Rydberg blockade on a 22-site fragment of the face-centred cubic lattice, at detuning Δ = 1

Among 22 atoms, the blockaded pairs are 1–3, 1–5, 1–6, 2–4, 2–7, 2–8, 3–5, 3–6, 3–10, 4–7, 4–8, 4–11, 6–10, 7–11, 9–10, 9–11, 9–14, 9–15, 9–16, 10–14, 10–16, 11–15, 11–16, 12–14, 12–17, 12–19, 12–20, 13–15, 13–18, 13–21, 13–22, 14–16, 14–20, 15–16, 15–21, 17–19, 17–20, 18–21, 18–22. No such pair may be doubly excited. In units of half the Rabi frequency, H = −Σ σˣᵢ − Δk on the allowed configurations, where k counts excited atoms and Δ = 1. Bound the lowest energy E₀.

Bounds, including those on Hψ/ψ, ⟨k⟩ and the cliques' levels, are rounded outwards (lower ones down, upper ones up). Widths come from the printed bounds.

Keeping the blockade only inside the cliques {1,3,5}, {2,4,8}, {6}, {7,11}, {9,10,14,16}, {12,17,19}, {13,18,22}, {15,21}, {20} enlarges the space, which can only lower the energy. Each clique is then a superatom whose drive grows as √size, with lowest level −(1 + √(1 + 4×4))/2 > −2.562, −(1 + √(1 + 4×3))/2 > −2.303, −(1 + √(1 + 4×2))/2 = −2 and −(1 + √(1 + 4×1))/2 > −1.619, so E₀ ≥ −2.562 − 4×2.303 − 2×2 − 2×1.619 = −19.012.

Off-diagonal elements are ≤ 0, so E₀ ≥ min Hψ/ψ for any ψ > 0 (Barta). The N(k) configurations with k excitations leave at most F(k) atoms free to be excited. Take ψ = 0.87ᵏ. Then Hψ/ψ (last column) is lowest for an excited set that leaves the most free:
k | N | such a set | its free atoms | F | −k/0.87 − k − 0.87F ≥
0 | 1 | {} | {1…22} | 22 | −19.14
1 | 22 | {5} | {2,4,6…22} | 19 | −18.68
2 | 192 | {5,6} | {2,4,7,8,9,11…22} | 17 | −19.09
3 | 852 | {5,6,8} | {7,9,11…22} | 14 | −18.63
4 | 2038 | {5,6,7,8} | {9,12…22} | 12 | −19.04
5 | 2568 | {5,6,7,8,19} | {9,13,14,15,16,18,20,21,22} | 9 | −18.58
6 | 1584 | {5,6,7,8,19,20} | {9,13,15,16,18,21,22} | 7 | −18.99
7 | 460 | {5…9,19,20} | {13,18,21,22} | 4 | −18.53
8 | 57 | {5,6,7,8,19,20,21,22} | {9,16} | 2 | −18.94
9 | 2 | {5…9,19,20,21,22} | {} | 0 | −19.35
So this ψ gives E₀ ≥ −19.35. From above, ψ = 0.8ᵏ weights the rows by N×0.64ᵏ ≈ 1, 14.1, 78.6, 223, 342, 276, 109, 20.2, 1.60, 0.0360. The unrounded weights give ⟨k⟩ ≥ 4.125, so E₀ ≤ −(1 + 2/0.8)⟨k⟩ ≤ −14.43.

Now let ψ be any function of k. Barta gives E₀ ≥ −18.79 if every ratio r(k) = ψ(k+1)/ψ(k) has F(k)r(k) ≤ 18.79 − k − k/r(k−1). Rounding each down:
  r(0) = 18.79/22 → 0.854
  r(1) = (18.79 − 1 − 1/0.854)/19 → 0.8746
  r(2) = (18.79 − 2 − 2/0.8746)/17 → 0.8531
  r(3) = (18.79 − 3 − 3/0.8531)/14 → 0.8766
  r(4) = (18.79 − 4 − 4/0.8766)/12 → 0.8522
  r(5) = (18.79 − 5 − 5/0.8522)/9 → 0.8803
  r(6) = (18.79 − 6 − 6/0.8803)/7 → 0.8534
  r(7) = (18.79 − 7 − 7/0.8534)/4 → 0.8968
  r(8) = (18.79 − 8 − 8/0.8968)/2 → 0.9346
and finally 18.79 − 9 − 9/0.9346 ≈ 0.16 ≥ 0. This is a tridiagonal eigenproblem with squared off-diagonals (k+1)F(k) = 22, 38, 51, 56, 60, 54, 49, 32, 18. Rayleigh's upper bound replaces F(k) by its mean (k+1)N(k+1)/N(k), giving 22, 2²×192/22 ≈ 34.9, 3²×852/192 ≈ 39.9, 4²×2038/852 ≈ 38.3, 5²×2568/2038 ≈ 31.5, 6²×1584/2568 ≈ 22.2, 7²×460/1584 ≈ 14.2, 8²×57/460 ≈ 7.93, 9²×2/57 ≈ 2.84.

Or each excited atom brings its own factor:
atoms | neighbours | factor | true occupation ≈
5, 8, 19, 22 | 5: {1,3} | 1.14 | 0.60
1, 2, 17, 18 | 1: {3,5,6} | 0.68 | 0.04
6, 7, 20, 21 | 6: {1,3,10} | 1.14 | 0.54
3, 4, 12, 13 | 3: {1,5,6,10} | 0.36 | 0.02
9, 16 | 9: {10,11,14,15,16} | 0.7 | 0.23
10, 11, 14, 15 | 10: {3,6,9,14,16} | 0.68 | 0.05
Of the 7776 configurations, none is worse than the first of these three:
  {3,4,9,12,13} excited, none free: −5 − 4/0.36 − 1/0.7 ≥ −17.540
  {4,5,6,9,12,13} excited, none free: −6 − 3/0.36 − 2/1.14 − 1/0.7 ≥ −17.517
  {5…9,12,13} excited, none free: −7 − 4/1.14 − 1/0.7 − 2/0.36 ≥ −17.493
So E₀ ≥ −17.540, against −19.35 with one factor.

Barta's and Rayleigh's bounds, each optimized separately, with parameters counted after symmetry and widths relative to the 6.5697 that driving provably gains below −9:
  ψ(k), from the two tridiagonal eigenvalues (9 parameters): [−18.7873, −14.5115], 65%
  a factor per excited atom (6 parameters): [−17.4170, −15.5054], 29%
  × a function of k (14 parameters): [−16.8666, −15.5152], 21%
  × a factor per free atom (19 parameters, 0.2 s): [−15.6744, −15.5671], 1.6%
  × second-neighbour pair factors (22 parameters, 0.3 s): [−15.6606, −15.5673], 1.4%
  eigenvector (all 7776 configurations): [−15.5698, −15.5697]

Eigenvectors also give E₀ ≥ −14.2728 at Δ = 0.75 and −17.0268 at 1.25. By concavity in Δ, the ground state's ⟨k⟩ lies between 4(15.5697 − 14.2728) = 5.1876 and 4(17.0268 − 15.5697) = 5.8284.